How small can Am¹⁷⁺ be?

The americium ion Am¹⁷⁺ has 78 electrons and a fixed nucleus, with H = Σᵢ(−½∇ᵢ² − 95/rᵢ) + W (continuum, nonrelativistic, atomic units), where W sums 1/rᵢⱼ over 3003 pairs. What do bounds on energies prove about ⟨Σrᵢ⟩, ⟨Σrᵢ²⟩ and ⟨Σ1/rᵢ²⟩ in an exact ground state, of energy E?

Bounds are rounded outwards (lower ones down, upper ones up), as are the two percentages that pin ⟨Σ1/rᵢ²⟩. The gap and percentages come from the printed numbers.

The Hartree–Fock determinant [Xe] 4f¹⁴ 5d¹⁰ ¹S gives E ≤ −27615. So for an observable A and any number t, a lower bound L on H + tA gives, in the ground state, t⟨A⟩ ≥ L − E ≥ L + 27615. Smearing the 78 electrons to Gaussians of width s lowers their repulsion, and their difference from a screening charge (charges q shaped like exp(−r²/a²)) has a positive Coulomb energy. Dropping that square gives Onsager's inequality W ≥ Σᵢu(rᵢ) − D, with u(r) = maxₛ[Σq erf(r/√(a² + s²))/r − 1/(√(2π)s)] and D = ΣΣqq′/√(π(a² + a′²)). That leaves independent electrons, whose lowest levels we add up. At t = 0, (q, a) = (3.3, 0.021), (13.2, 0.074), (32.7, 0.22), (28.5, 0.56) gives D ≤ 9640.88 (the unrounded sum of self-energies near 207, 939, 1939, 579 and cross terms near 639, 551, 189, 2098, 751, 1748). At a few radii, with one term for each Gaussian and the smeared electron's self-energy last, adding the terms as rounded:

r | best s | u(r) | screened charge 95 − ru
0.01 | 0.011 | 148 + 198 + 167 + 57 − 36 = 534 | 89.7
0.03 | 0.017 | 97 + 186 + 166 + 57 − 23 = 483 | 80.5
0.1 | 0.035 | 33.0 + 120.9 + 155.2 + 56.7 − 11.4 = 354.4 | 59.6
0.3 | 0.083 | 11.0 + 44.0 + 101.2 + 51.9 − 4.8 = 203.3 | 34.0
1 | 0.32 | 3.30 + 13.20 + 32.69 + 27.69 − 1.25 = 75.63 | 19.4

Lower bounds on the filled levels of −½∇² − 95/r + u are 1s² −3992.85, 2s² −713.75, 2p⁶ −693.83, 3s² −193.53, 3p⁶ −183.28, 3d¹⁰ −163.58, 4s² −59.98, 4p⁶ −55.08, 4d¹⁰ −45.75, 4f¹⁴ −32.74, 5s² −22.68, 5p⁶ −20.63, 5d¹⁰ −16.91, so E ≥ −18403.26 − 9640.88 ≥ −28045. That gap, 430 or 1.6% of the upper bound's size, gets divided by t, so t can't be small, while a large t distorts the atom.

The virial theorem puts the kinetic energy at T ≤ 28045. Hardy's inequality gives ⟨Σ1/rᵢ²⟩ ≤ 8T ≤ 224360. Filling oscillator shells, 2 × 1.5 + 6 × 2.5 + 12 × 3.5 + 20 × 4.5 + 30 × 5.5 + 8 × 6.5 = 367, gives ⟨Σrᵢ²⟩ ≥ 367²/2T ≥ 2.4. Filling hydrogenic ones gives ⟨Σ1/rᵢ⟩ ≤ 2√((2/2 + 8/8 + 18/18 + 32/32 + 18/50)T) ≤ 700, so ⟨Σrᵢ⟩ ≥ 78²/700 ≥ 8.6. Adding tA to the one-electron potential, and refitting the screening, gives, around the best t:

A | t | L | ⟨A⟩
Σ1/rᵢ² | −0.015 | −28818 | ≤ 80200
Σ1/rᵢ² | −0.03 | −29710 | ≤ 69834
Σ1/rᵢ² | −0.07 | −33073 | ≤ 77972
Σ1/rᵢ² | 0.03 | −26755 | ≥ 28666
Σ1/rᵢ² | 0.07 | −25393 | ≥ 31742
Σ1/rᵢ² | 0.15 | −23383 | ≥ 28213
Σrᵢ | 100 | −25691 | ≥ 19.2
Σrᵢ | 200 | −23622 | ≥ 19.9
Σrᵢ | 500 | −18319 | ≥ 18.5
Σrᵢ² | 100 | −26980 | ≥ 6.3
Σrᵢ² | 200 | −26167 | ≥ 7.2
Σrᵢ² | 500 | −24367 | ≥ 6.4

With the term 200r², (q, a) = (2.5, 0.018), (10.2, 0.06), (23.2, 0.16), (42, 0.34) gives D ≤ 11344.68 and, per electron, the lower bounds 1s² −3951.09, 2s² −675.68, 2p⁶ −655.17, 3s² −158.41, 3p⁶ −148.06, 3d¹⁰ −128.10, 4s² −18.11, 4p⁶ −13.38, 4d¹⁰ −4.66, 4f¹⁴ 6.33, 5s² 47.26, 5p⁶ 49.51, 5d¹⁰ 53.21, so H + tA ≥ −14821.54 − 11344.68 ≥ −26167. Hence ⟨Σrᵢ²⟩ ≥ (−26167 + 27615)/200 ≥ 7.2.

With the term 200r, (q, a) = (2.5, 0.018), (10.1, 0.059), (26.1, 0.16), (39.1, 0.34) gives D ≤ 11663.83 and, per electron, the lower bounds 1s² −3936.30, 2s² −654.17, 2p⁶ −634.96, 3s² −126.37, 3p⁶ −116.92, 3d¹⁰ −99.06, 4s² 24.53, 4p⁶ 28.90, 4d¹⁰ 36.79, 4f¹⁴ 46.43, 5s² 92.77, 5p⁶ 94.86, 5d¹⁰ 98.26, so H + tA ≥ −11957.88 − 11663.83 ≥ −23622. Hence ⟨Σrᵢ⟩ ≥ (−23622 + 27615)/200 ≥ 19.9.

The term −0.03/r² lowers the effective l of s states to √(¼ − 0.06) − ½ = −0.064. Then (q, a) = (3.2, 0.019), (13.4, 0.071), (32.9, 0.22), (28.2, 0.55) gives D ≤ 9832.96 and, per electron, the lower bounds 1s² −4612.13, 2s² −776.21, 2p⁶ −707.43, 3s² −206.99, 3p⁶ −185.40, 3d¹⁰ −163.41, 4s² −63.18, 4p⁶ −55.15, 4d¹⁰ −45.21, 4f¹⁴ −32.01, 5s² −23.51, 5p⁶ −20.58, 5d¹⁰ −16.73, so H + tA ≥ −19877.04 − 9832.96 ≥ −29710. Hence ⟨Σ1/rᵢ²⟩ ≤ (−29710 + 27615)/(−0.03) ≤ 69834.

For comparison, per electron in the determinant's (not canonical) orbitals:

subshell | ⟨1/r²⟩ | ⟨r⟩ | ⟨r²⟩
1s | 17874 | 0.0159 | 0.000338
2s | 2033 | 0.0665 | 0.00518
2p | 679 | 0.0560 | 0.00380
3s | 480 | 0.165 | 0.0310
3p | 161 | 0.156 | 0.0282
3d | 94.4 | 0.135 | 0.0213
4s | 133 | 0.349 | 0.137
4p | 44.4 | 0.348 | 0.137
4d | 25.1 | 0.343 | 0.135
4f | 15.6 | 0.327 | 0.124
5s | 36.4 | 0.701 | 0.547
5p | 12.1 | 0.723 | 0.583
5d | 6.37 | 0.776 | 0.675
sum over all 78 | 47969 | 27.4 | 16.0

So ⟨Σ1/rᵢ²⟩, of which 1s supplies 75%, is pinned between 66% and 146% of the determinant's value. The bound on ⟨Σrᵢ⟩ reaches 73% (from T alone, 31%), and that on ⟨Σrᵢ²⟩, of which 5d supplies 42%, reaches 45% (from T alone, 15%). Neither gets an upper bound, since for t < 0 the energy is unbounded below.